CH₃ torsion in N-methylhydroxylamine: the A–E splitting

The CH₃ group of N-methylhydroxylamine (SMILES CNO), with the dihedral C–N–O–H near 120°, turns about its C–N bond. In cm⁻¹, on 2π-periodic functions,

H = −6.49 d²/dφ² + V, V = 1309(1 − cos 3φ)/2 − (1 − cos 6φ)/2.

V was fitted to MP2/def2-TZVPP energies along a relaxed scan, and F = 6.49 comes from the reduced moment of inertia; the rounded numbers define H.

H mixes the waves exp(imφ) only within a class of m modulo 3. Let E_A and E_E be the lowest levels for m ≡ 0 and m ≡ 1, and bound δ = E_E − E_A. All claims are about this model, not about experiment.

Bounds, including derived ones, are rounded outwards (lower ones down, upper ones up). Widths, ratios and the difference of two Ritz values come from the printed numbers.

With c = cos 3φ, V = 653.5 − 654.5c + c² ≥ 0. The positive function exp(bc) has local energy Hψ/ψ = V + 58.41(bc − b²(1 − c²)). At b = 2.24 that is 360.422 − 523.6616c + 294.078c², least at c = 0.890, so by Barta's inequality both levels are at least 127.30.

In plane waves the diagonal is 6.49m² + 654, and m is coupled to m ± 3 by −327.25 and to m ± 6 by 0.25. For E_E keep the 5 waves m = −5, −2, 1, 4, 7, whose diagonal entries are 816.25, 679.96, 660.49, 757.84, 972.01. The lowest eigenvector of this block is about (0.273, 0.557, 0.632, 0.431, 0.171), and gives E_E ≤ 148.8.

Since V ≥ 0 and E_E ≤ 148.8, on the omitted waves H − E_E is at least the diagonal matrix 6.49m² − 148.8, which is 266.56 at m = −8, 500.2 at m = 10, 636.49 at m = −11 and 948.01 at m = 13, and larger beyond. Eliminating them (a Schur complement) therefore takes at most Σₘ H_am H_mb/(6.49m² − 148.8) from the block, as a matrix in a and b. The corners lose 327.25²/266.56 + 0.25²/636.49 = 401.76 at m = −5 and 327.25²/500.2 + 0.25²/948.01 = 214.10 at m = 7; the off-diagonal entries beside them lose −0.307 and −0.164, and the diagonal loses 0.000234 at m = −2 and 0.000125 at m = 4. With 78.4 subtracted from its diagonal, the lowered block has the positive pivots 336.1, 283.5, 204.9, 157.8, 3.0. So E_E ≥ 78.4.

Keeping more waves of least |m| in each class gives (fewer than 3 do not bound δ, and are left out):

waves | E_A | E_E | δ | width/final δ | time
3 | [−6997, 220] | ≤ 224.7 | no bound | – | 5 ms
5 | [106.9, 146.5] | [78.4, 148.8] | [−69, 42] | 6700000 | 10 ms
7 | [133.4, 135.4] | [132.7, 135.8] | [−2.7, 2.4] | 310000 | 30 ms
9 | [134.300, 134.361] | [134.28, 134.39] | [−0.09, 0.09] | 11000 | 40 ms
11 | [134.3200, 134.3213] | [134.3197, 134.3222] | [−0.0016, 0.0022] | 230 | 70 ms
13 | [134.320331, 134.320345] | [134.320343, 134.320376] | [−0.2×10⁻⁵, 4.5×10⁻⁵] | 2.9 | 90 ms
15 | [134.320333562, 134.320333657] | [134.32035002, 134.32035029] | [1.636×10⁻⁵, 1.673×10⁻⁵] | 0.022 | 100 ms
17 | [134.32033357628, 134.32033357672] | [134.3203500653, 134.3203500668] | [1.64885×10⁻⁵, 1.64906×10⁻⁵] | 0.00013 | 100 ms
19 | [134.32033357633, 134.32033357634] | [134.32035006556, 134.32035006558] | [1.648922×10⁻⁵, 1.648925×10⁻⁵] | 1.8×10⁻⁶ | 200 ms

With 3 waves the omitted floor, 162.25 at |m| = 5, is not above the rounded upper bound 224.7, so E_E has no Schur bound. Barta's bound misses E_A by 7.0, or 420000 times δ, and the Schur bound overtakes it with 7 waves. The two levels' brackets separate with 15 waves. The difference of two Ritz values is no bound: with 11 waves it is 0.00090. For N-methylhydroxylamine the splitting is 494.33 to 494.34 kHz, 2.54×10⁻⁶ of the free rotor's value 6.49 cm⁻¹.

Changing one thing at a time:

change | waves | E_A | δ | lower end/1.648922×10⁻⁵
CD₃ (F = 3.84) | 23 | [103.99, 104.00] | [5.001×10⁻⁸, 5.002×10⁻⁸] | 0.00303
CT₃ (F = 2.94) | 25 | [91.241, 91.242] | [1.398×10⁻⁹, 1.399×10⁻⁹] | 8.48×10⁻⁵
cos 6φ term dropped | 19 | [134.50, 134.51] | [1.63853×10⁻⁵, 1.63854×10⁻⁵] | 0.994
coefficient 1309 lowered to 1100 | 17 | [122.77, 122.78] | [6.976×10⁻⁵, 6.978×10⁻⁵] | 4.23
coefficient 1309 raised to 1500 | 19 | [144.08, 144.09] | [4.823×10⁻⁶, 4.824×10⁻⁶] | 0.292

Without the term in cos 6φ H is Mathieu's operator with q = 1309/58.41 ≈ 22.4105. The deep-well formula 350.46·√(2/π)·q^(3/4)·exp(−4√q) gives 1.721×10⁻⁵, which is 1.05 times the certified 1.63853×10⁻⁵.

Gaps and ratios use the printed bounds unless stated. Intermediate decimals and uncertified values are each rounded from full precision. The final splitting is the row with 19 waves.